Certifying the spin gap of a C₉H₇ cation with one square and one pentagon in the extended Hubbard model

The neutral parent is C₉H₇, with the SMILES [CH2]C=C1C=C2C=CC=C12. Its nine carbons, numbered in that order, have one π orbital each, and the 10 bonds are 1–2–…–9, 3–9 and 5–9. The Hamiltonian is H = −t Σ hᵢⱼ + U Σ nᵢ↑nᵢ↓ + V Σ (nᵢ − 1)(nⱼ − 1), where hᵢⱼ = Σσ (c†ᵢσ cⱼσ + h.c.) hops along a bond. Here t = 1, U = 6 and V = 1 on the bonds, so energies are in units of t.

For eight π electrons in this finite lattice model, E(S) is the lowest energy with total spin S. Which spin lies lowest, and by how much?

Bounds are rounded outwards (lower ones down, upper ones up). Gaps and ratios come from the rounded numbers.

The Hückel levels are −2.4528, −1.5329, −1, −0.7337, 0, 0.4403, 1.2636, 1.6591 and 2.3564, so eight free electrons close a shell below a gap of 0.7337. Atom by atom, the frontier orbitals are (0.35, 0.25, −0.16, 0.10, 0.24, 0.54, 0.16, −0.42, −0.47) at −0.7337 and (0.41, 0, −0.41, −0.41, 0.41, 0, −0.41, 0, 0.41) at 0. The table has the first four of the five possible spins.

S | multiplets | free electrons | E(S) ≤ (Lanczos vector)
0 | 5,292 | −11.44 | −5.993
1 | 7,560 | −10.71 | −5.646
2 | 2,700 | −9.26 | −5.160
3 | 315 | −6.47 | −4.019

The trial states suggest Δ = E(1) − E(0) ≈ 0.347, but a positive lower bound on Δ needs a lower bound on E(1) above −5.993. We minimize ⟨H⟩ over moments for which ⟨A†B⟩ is a positive semidefinite matrix, and verify the dual solution in interval arithmetic. The sector enters as ⟨A†Z⟩ = 0 for Z = Σnᵢ − 8 and the total Sᶻ − S and S⁺, which annihilate a multiplet's top state. Rung 0 draws A and B from 1, cᵢσ, nᵢ, nᵢ↑nᵢ↓, cᵢ↑cᵢ↓ and the spins Sᵢ, and each later rung adds a family, all together with adjoints, spin-rotated images and i ↔ j.

rung | added | moments | seconds | E(0) ≥ | E(1) ≥ | Δ ≥ | Δ ≤
0 | – | 270 and 495 | 0.3 | −12.166 | −11.438 | −5.445 | 6.520
1 | nᵢ↓cᵢ↑ on the 9 atoms | 378 and 711 | 0.5 | −8.459 | −8.192 | −2.199 | 2.813
2 | c†ᵢσ cⱼσ′ and cᵢσ cⱼσ′ on the 10 bonds | 880 and 2063 | 6.8 | −7.588 | −7.177 | −1.184 | 1.942
3 | Sᶻᵢcⱼ↑ + S⁻ᵢcⱼ↓ on the 10 bonds | 1284 and 2871 | 16 | −7.084 | −6.779 | −0.786 | 1.438
4 | nᵢcⱼ↑ on the 10 bonds | 1944 and 4223 | 46 | −6.782 | −6.462 | −0.469 | 1.136

No rung proves Δ > 0: the last leaves 0.816 between the bounds on E(1), which is 2.4 times the expected gap. The differences of each rung's two lower bounds, 0.267, 0.411, 0.305 and 0.320 from rung 1 on, are only estimates. At rung 2, a rotation-invariant mixture with only ⟨S²⟩ ≥ 2 has 880 moments and gives E(1) ≥ −7.567, a loss of 0.390. Keeping Sᶻ = 1 but dropping the condition on S⁺ gives −7.181, a loss of 0.004.

Some uncertified moments at rung 4, beside the trial states', are:

moment | S = 0, optimum | S = 0, trial | S = 1, optimum | S = 1, trial
⟨Sᶻ₁⟩ | 0.000 | 0.000 | 0.201 | 0.145
⟨Sᶻ₂⟩ | 0.000 | 0.000 | 0.009 | −0.023
⟨Sᶻ₃⟩ | 0.000 | 0.000 | 0.064 | 0.069
⟨Sᶻ₄⟩ | 0.000 | 0.000 | 0.177 | 0.042
⟨Sᶻ₅⟩ | 0.000 | 0.000 | 0.084 | 0.127
⟨Sᶻ₆⟩ | 0.000 | 0.000 | 0.131 | 0.206
⟨Sᶻ₇⟩ | 0.000 | 0.000 | 0.090 | 0.083
⟨Sᶻ₈⟩ | 0.000 | 0.000 | 0.114 | 0.116
⟨h₁₂⟩ | 1.121 | 1.180 | 0.959 | 1.042
⟨h₂₃⟩ | 0.869 | 0.721 | 0.941 | 0.797
⟨h₃₄⟩ | 0.827 | 0.660 | 0.791 | 0.968
⟨h₃₉⟩ | 0.788 | 0.976 | 0.731 | 0.473
⟨h₄₅⟩ | 0.901 | 1.088 | 0.775 | 0.652
⟨h₅₆⟩ | 0.887 | 0.900 | 0.861 | 0.798
⟨h₅₉⟩ | 0.622 | 0.284 | 0.708 | 0.816
⟨h₆₇⟩ | 0.965 | 1.009 | 0.907 | 0.864
electrons per orbital at −1.0000 | 1.567 | 1.622 | 1.448 | 1.562
electrons per orbital at −0.7337 | 1.400 | 1.589 | 1.252 | 1.043
electrons per orbital at 0.0000 | 0.663 | 0.334 | 0.793 | 0.893
electrons per orbital at 0.4403 | 0.387 | 0.313 | 0.522 | 0.370

For other values of V the first rungs give these lower bounds on Δ.

V | E(0) ≤ | E(1) ≤ | difference | rung 1 | rung 2
0 | −5.455 | −5.165 | 0.290 | −1.200 | −0.957
0.75 | −5.839 | −5.508 | 0.331 | −1.933 | −1.128
1.5 | −6.360 | −5.971 | 0.389 | −2.777 | −1.279
3 | −8.745 | −8.394 | 0.351 | −5.076 | −1.403
6 | −27.289 | −26.674 | 0.615 | −4.608 | −0.188